Bounding an observable with 2-RDM conditions: one N–N σ bond and one N–O σ bond of the molecule ONNC[SiH3] with its N2–N3 bond stretched to 1.80 Å

The molecule CH₈N₂OSi (SMILES ONNC[SiH3], with its heavy atoms numbered from the left), with its N2–N3 bond stretched from 1.38 to 1.80 Å. Bond lengths in Å: O–N2 1.47. We keep 4 electrons in 4 atom-centred combinations of RHF/6-31G orbitals, and freeze the other 46. They are 1 = sp(O→N2), 2 = sp(N2→O), 3 = sp(N2→N3), 4 = sp(N3→N2).

H = Σ h_pq E_pq + ½ Σ (pq|rs)(E_pq E_rs − δ_qr E_ps), where E_pq = a_p†a_q + b_p†b_q, and a and b annihilate up and down electrons. Our bounds are for this finite model, defined by these rounded integrals, with h_pq = h_qp, (pq|rs) = (qp|rs) = (rs|pq) and all others zero. All energies are in millihartree.
h11 = −1849, h22 = −2001, h33 = −1937, h44 = −1423, h12 = −374, h13 = −36, h14 = −1, h23 = −126, h34 = −208
(11|11) = 938, (11|22) = 476, (11|33) = 371, (11|44) = 227, (22|22) = 854, (22|33) = 691, (22|44) = 317, (33|33) = 777, (33|44) = 391, (44|44) = 771
(12|12) = 11, (13|13) = 2, (14|14) = 1, (23|23) = 58, (24|24) = 1, (34|34) = 9
(11|13) = −12, (11|14) = −4, (11|23) = 18, (11|24) = 5, (11|34) = −7, (22|12) = 7, (22|13) = 6, (22|14) = −1, (22|23) = 15, (22|24) = 5, (22|34) = −17, (33|12) = −7, (33|13) = 9, (33|23) = 17, (33|24) = 3, (33|34) = −7, (44|12) = −2, (44|13) = 5, (44|14) = 1, (44|23) = 7, (44|24) = −4, (44|34) = −9
(12|23) = 5, (12|34) = 1, (13|23) = −2, (14|23) = 1, (23|24) = −3, (23|34) = 2

We want two-sided bounds on A = E31², twice the amplitude for moving a pair from sp(O→N2) to sp(N2→N3), in the lowest singlet. Which conditions matter for it? The variational 2-RDM (two-electron reduced density matrix) lower bound, or bootstrap, is a semidefinite program. Its unknowns are the one- and two-body moments (expectation values), and it minimizes ⟨H⟩ under conditions that the true state meets. The moments that it finds, the minimizer, need not be those of any state. They can be taken real, and averaged over spin rotations. We start with the sum rules ⟨N⟩ = 4, ⟨E_pq N⟩ = 4⟨E_pq⟩ and ⟨S²⟩ = 0, and with ⟨O†O⟩ ≥ 0 for every O that removes two electrons (the P condition), adds two (Q) or moves one (G). To bound A, we minimize ⟨A⟩ or ⟨−A⟩ instead, with the ceiling ⟨H⟩ ≤ −5669.26, which is just above the energy of the trial state. At each step we try further conditions, going on to larger ones, up to a limit, if none gains much. We shortlist them by their results, and from that list keep the cheapest that narrows the range at least half as much as the best. Tables also give the gain in the energy bound.

For orbital 1, say, α1 = a1†a1, β1 = b1†b1, α1′ = 1 − α1, n1 = E11, m1 = 2 − n1, q1 = n1 − 1, and S1 is its spin. A configuration lists the number of electrons in each orbital. We compare with a trial state, here the lowest singlet eigenvector, at −5669.265. Its main configurations, with their weights rounded down, are 1111 41.4%, 2011 17.6%, 1120 10.6%, 1102 8.5%, 0211 8.2%, 2020 5.7%. Numbers are computed in floating point unless they are called proved. Proved bounds are rounded outwards. Unproved energies and gains can be off by 1 in their last digit, as we round them so that they add up. Working uses the printed numbers, an expectation value given without working uses the unrounded moments, and a 0 may be a small number rounded.

The trial state has ⟨A⟩ = −0.0045. Adding λA to H, made Hermitian, would change its energy by λ⟨A⟩ − ½χλ² to second order, with χ = 0.0522 per hartree. So actual states with a small extra energy g can shift ⟨A⟩ by about √(2χg). P, Q and G bound the energy by −5670.661, which is g = 1.401 below the ceiling, and that suggests a range of ±0.0121. Diagonalizing H + λA for all λ shows that actual singlet states within that g shift it by −0.0123 and +0.0121 at most.

Step 1. The range is −0.0252 to 0.0168, a width of 0.0420. We always look at the end that is further from the trial state's value. Here that is the upper end, the minimizer of ⟨−A⟩. We show a few of the moments, rounded, in units of 10⁻⁴. We mostly pick ones that differ a lot from the trial state's, or that A or a test below depends on.
moment | meaning | trial state | minimizer
S1·S2 | spin correlation of sp(O→N2) and sp(N2→O) | −4540 | −4583
S1·S4 | spin correlation of sp(O→N2) and sp(N3→N2) | 72 | 165
S2·S3 | spin correlation of sp(N2→O) and sp(N2→N3) | 110 | 216
E31 | an electron from sp(O→N2) to sp(N2→N3) | 447 | 510
E42 | an electron from sp(N2→O) to sp(N3→N2) | −350 | −401
E31² | a pair from sp(O→N2) to sp(N2→N3) | −45 | 168
E42² | a pair from sp(N2→O) to sp(N3→N2) | −48 | 142
Against the trial state, the minimizer changes the terms of H that move no electrons by −4.27. Among the others, it saves most on moving an electron from sp(O→N2) to sp(N2→N3) (−0.63).

In the first two steps we search separately for broken equations ⟨[H, E_pq]⟩ = 0, and may reserve a numbered test for one of them, even if other kinds of test promise more. To find the other numbered tests, we scan thousands of simple inequalities at the minimizer, and pick a few that it breaks, favouring short ones with a large estimated gain.

(1) An eigenstate's energy doesn't change to first order when sp(O→N2) is rotated into sp(N3→N2), so ⟨[H, E41]⟩ = 0. We write out the commutator's largest terms, with the moments as plain numbers, and add the others last.
⟨[H, E41]⟩ = ⟨−422 E41 + 33 E43 + 709 E41m1 + 542 E41n4 + 374 E42 − 241 E31 + 17 E13E41 + …⟩ = −422(−0.0854) + 33(0.9197) + 709(−0.0369) + 542(−0.0408) + 374(−0.0401) − 241(0.051) + 17(−0.5288) + 13.81 ≈ −4.35, which is impossible.

Erdahl's T2 condition is ⟨O†O + OO†⟩ ≥ 0 for any sum O of products of a creator followed by two annihilators. The three-body terms cancel.
(2) This tests the amplitude for moving an electron from sp(O→N2) to sp(N2→N3) with the T2 operators u = b1†a1a2, v = b3†a3a4 and w = b1†a2a3, writing (u,v) for ⟨u†v + vu†⟩.
(u,u) = ⟨α1β1′α2 + α1′β1α2′⟩ = ⟨β1 − α1β1 + α1α2 − β1α2⟩ = 5682 − 2583 + 6 − 3061 = 44
(v,v) = ⟨α3β3′α4 + α3′β3α4′⟩ = ⟨β3 − α3β3 + α3α4 − β3α4⟩ = 5244 − 1854 + 48 − 3429 = 9
(w,w) = ⟨β1′α2α3 + β1α2′α3′⟩ = ⟨β1 − β1α2 − β1α3 + α2α3⟩ = 5682 − 3061 − 3126 + 2223 = 1718
(u,v) = 0
(u,w) = ⟨a3†a1β1 − a3†a1α2⟩ = 183 − (−89) = 272
(v,w) = ⟨a4†b1†b3a2⟩ = −79
For O = 6u − 5v − w, (O,O) = 36(44) + 25(9) + 1718 − 60(0) − 12(272) + 10(−79) = −527, which is impossible. The trial state gives 257.

T1 is like T2, but for products of three annihilators.
(3) This tests the amplitude for moving an electron from sp(O→N2) to sp(N2→N3) with the T1 operators u = a1a2b2, v = a3a4b4 and w = a2b2a3.
(u,u) = ⟨α1α2β2 + α1′α2′β2′⟩ = ⟨1 − α1 − α2 − β2 + α1α2 + α1β2 + α2β2⟩ = 10000 − 5682 − 4275 − 4275 + 6 + 3061 + 1212 = 47
(v,v) = ⟨α3α4β4 + α3′α4′β4′⟩ = ⟨1 − α3 − α4 − β4 + α3α4 + α3β4 + α4β4⟩ = 10000 − 5244 − 4799 − 4799 + 48 + 3429 + 1378 = 13
(w,w) = ⟨α2β2α3 + α2′β2′α3′⟩ = ⟨1 − α2 − β2 − α3 + α2β2 + α2α3 + β2α3⟩ = 10000 − 4275 − 4275 − 5244 + 1212 + 2223 + 2079 = 1720
(u,v) = 0
(u,w) = ⟨−a3†a1 + a3†a1α2 + a3†a1β2⟩ = −255 + (−89) + 51 = −293
(v,w) = ⟨a4†b4†b2a2⟩ = 71
For O = 6u − 4v + w, (O,O) = 36(47) + 16(13) + 1720 − 48(0) + 12(−293) − 8(71) = −464, which is impossible. The trial state gives 594.

Braces limit O to some orbitals. Three sets in braces give the orbitals for each of O's three factors. Doublet or quartet limits O to that spin. The Brillouin conditions are ⟨[H, E_pq]⟩ = 0, which holds in any eigenstate.
A condition's cost is its number of Lagrange multipliers: one for an equation or inequality, and r(r + 1)/2 for each spin block with r rows, which makes 424 for P, Q and G.
To search for good orbitals for a type of condition, we estimate the gains of many choices for the end that we look at, solve with up to three of the most promising, and list the best for that end. Other candidates may just take the orbitals of a numbered test. In all we solve with 14 conditions, and list 8.
condition | cost | energy gain | least ⟨A⟩ | greatest ⟨A⟩ | width
(1) alone | 1 | 0.000 | −0.0252 | 0.0168 | 0.0420
quartet T2 on {1,2} | 3 | 0.000 | −0.0252 | 0.0168 | 0.0420
Brillouin conditions | 6 | 0.000 | −0.0250 | 0.0166 | 0.0416
quartet T1 | 10 | 0.000 | −0.0252 | 0.0168 | 0.0420
T1 on {1}{1,3}{3,4} | 16 | 0.125 | −0.0252 | 0.0125 | 0.0377
(3) for every choice of orbitals | 24 | 0.000 | −0.0252 | 0.0156 | 0.0408
(2) for every choice of orbitals | 24 | 0.033 | −0.0252 | 0.0151 | 0.0403
T1 on {1,2,3} | 37 | 0.364 | −0.0215 | 0.0097 | 0.0312
The Brillouin conditions close 0% of the energy gap, and 1% of the range. We keep T1 on {1,2,3}.

Step 2. We look at the lower end, the minimizer of ⟨A⟩.
moment | meaning | trial state | minimizer
q1q4 | excess electrons in sp(O→N2) times excess electrons in sp(N3→N2) | −360 | −385
S1·S3 | spin correlation of sp(O→N2) and sp(N2→N3) | −137 | −132
E31² | a pair from sp(O→N2) to sp(N2→N3) | −45 | −215
E32² | a pair from sp(N2→O) to sp(N2→N3) | −3 | −179
E31E42 | electrons from sp(O→N2) to sp(N2→N3) and from sp(N2→O) to sp(N3→N2) | 116 | 437

(4) This tests the amplitude for moving an electron from sp(O→N2) to sp(N2→N3) with the T1 operators u = a1b1a2, v = a3b3a4 and w = a1b3a4.
(u,u) = ⟨α1β1α2 + α1′β1′α2′⟩ = ⟨1 − α1 − β1 − α2 + α1β1 + α1α2 + β1α2⟩ = 24
(v,v) = ⟨α3β3α4 + α3′β3′α4′⟩ = ⟨1 − α3 − β3 − α4 + α3β3 + α3α4 + β3α4⟩ = 47
(w,w) = ⟨α1β3α4 + α1′β3′α4′⟩ = ⟨1 − α1 − β3 − α4 + α1β3 + α1α4 + β3α4⟩ = 3450
(u,v) = 0
(u,w) = ⟨a4†b3†b1a2⟩ = 199
(v,w) = ⟨−a3†a1 + a3†a1β3 + a3†a1α4⟩ = 343
For O = 6u + 6v − w, (O,O) = 36(24) + 36(47) + 3450 + 72(0) − 12(199) − 12(343) = −498, which is impossible. The trial state gives 1006.

We solve with 12 conditions, and list 6.
condition | cost | energy gain | least ⟨A⟩ | greatest ⟨A⟩ | width
quartet T2 on {1,2} | 3 | 0.000 | −0.0215 | 0.0097 | 0.0312
Brillouin conditions | 6 | 0.018 | −0.0214 | 0.0092 | 0.0306
(4) for every choice of orbitals | 24 | 0.000 | −0.0201 | 0.0097 | 0.0298
T1 on {2,3,4} | 37 | 0.104 | −0.0195 | 0.0094 | 0.0289
T1 on {1,3}{1,3}{2,4} | 39 | 0.384 | −0.0159 | 0.0085 | 0.0244
T2 on {3}†{2,4}{1,2,3} | 81 | 0.017 | −0.0211 | 0.0097 | 0.0308
We keep T1 on {1,3}{1,3}{2,4}.

Step 3. We look at the upper end, the minimizer of ⟨−A⟩.
moment | meaning | trial state | minimizer
S1·S4 | spin correlation of sp(O→N2) and sp(N3→N2) | 72 | 127
S2·S3 | spin correlation of sp(N2→O) and sp(N2→N3) | 110 | 161
E31 | an electron from sp(O→N2) to sp(N2→N3) | 447 | 539
E42 | an electron from sp(N2→O) to sp(N3→N2) | −350 | −444
E31² | a pair from sp(O→N2) to sp(N2→N3) | −45 | 85

We can ask that a few orbitals have a positive reduced density matrix, with only the electron numbers and spins that the other orbitals can complete. Its higher moments are new unknowns, shared with any other condition on those orbitals.
We solve with 11 conditions, and list 5.
condition | cost | energy gain | least ⟨A⟩ | greatest ⟨A⟩ | width
Brillouin conditions | 6 | 0.005 | −0.0158 | 0.0074 | 0.0232
quartet T2 on {2,3}†{1,4}{3,4} | 21 | 0.002 | −0.0159 | 0.0080 | 0.0239
T1 on {1,3,4} | 37 | 0.025 | −0.0159 | 0.0060 | 0.0219
quartet T2 on {2,3,4} | 45 | 0.167 | −0.0148 | 0.0045 | 0.0193
density matrix of {1,2,3} | 78 | 0.372 | −0.0098 | 0.0009 | 0.0107
We keep the density matrix of {1,2,3}.

Step 4. We look at the upper end, the minimizer of ⟨−A⟩.
moment | meaning | trial state | minimizer
q4 | excess electrons in sp(N3→N2) | −434 | −423
S1·S4 | spin correlation of sp(O→N2) and sp(N3→N2) | 72 | 76
E31 | an electron from sp(O→N2) to sp(N2→N3) | 447 | 476
E42 | an electron from sp(N2→O) to sp(N3→N2) | −350 | −371
E31² | a pair from sp(O→N2) to sp(N2→N3) | −45 | 9

T2′ extends T2 by letting each of its two squares add its own single annihilators, on any of the same orbitals, to O.
We solve with 18 conditions, and list 8.
condition | cost | energy gain | least ⟨A⟩ | greatest ⟨A⟩ | width
Brillouin conditions | 6 | 0.002 | −0.0096 | 0.0008 | 0.0104
quartet T1 | 10 | 0.000 | −0.0098 | 0.0009 | 0.0107
density matrix of {1,4} | 15 | 0.000 | −0.0098 | 0.0009 | 0.0107
T1 on {1,2,4} | 37 | 0.009 | −0.0098 | 0.0008 | 0.0106
density matrix of {2,3,4} | 78 | 0.260 | −0.0060 | −0.0031 | 0.0029
T2 on {1,3,4}†{1}{2,3,4} | 216 | 0.016 | −0.0098 | 0.0007 | 0.0105
all of T1 | 220 | 0.225 | −0.0069 | −0.0021 | 0.0048
T2′ on {1,3,4}†{1,4}{1,3,4} | 510 | 0.066 | −0.0092 | 0.0001 | 0.0093
We keep the density matrix of {2,3,4}.

For comparison, we add whole conditions to P, Q and G in place of ours.
condition | cost | energy gap | width | width with the Brillouin conditions too
all of T1 | 220 | 0.098 | 0.0066 | 0.0064
all of T2′ | 2928 | 0.000 | 0.0014 | 0.0013

For the conditions that we kept, the Lagrange multipliers write A and −A as constants plus terms with nonnegative expectation values (sum-of-squares certificates, too long to print). Rounding them and the trial state, checking in exact arithmetic and rounding the result outwards proves −0.0060 ≤ ⟨A⟩ ≤ −0.0030.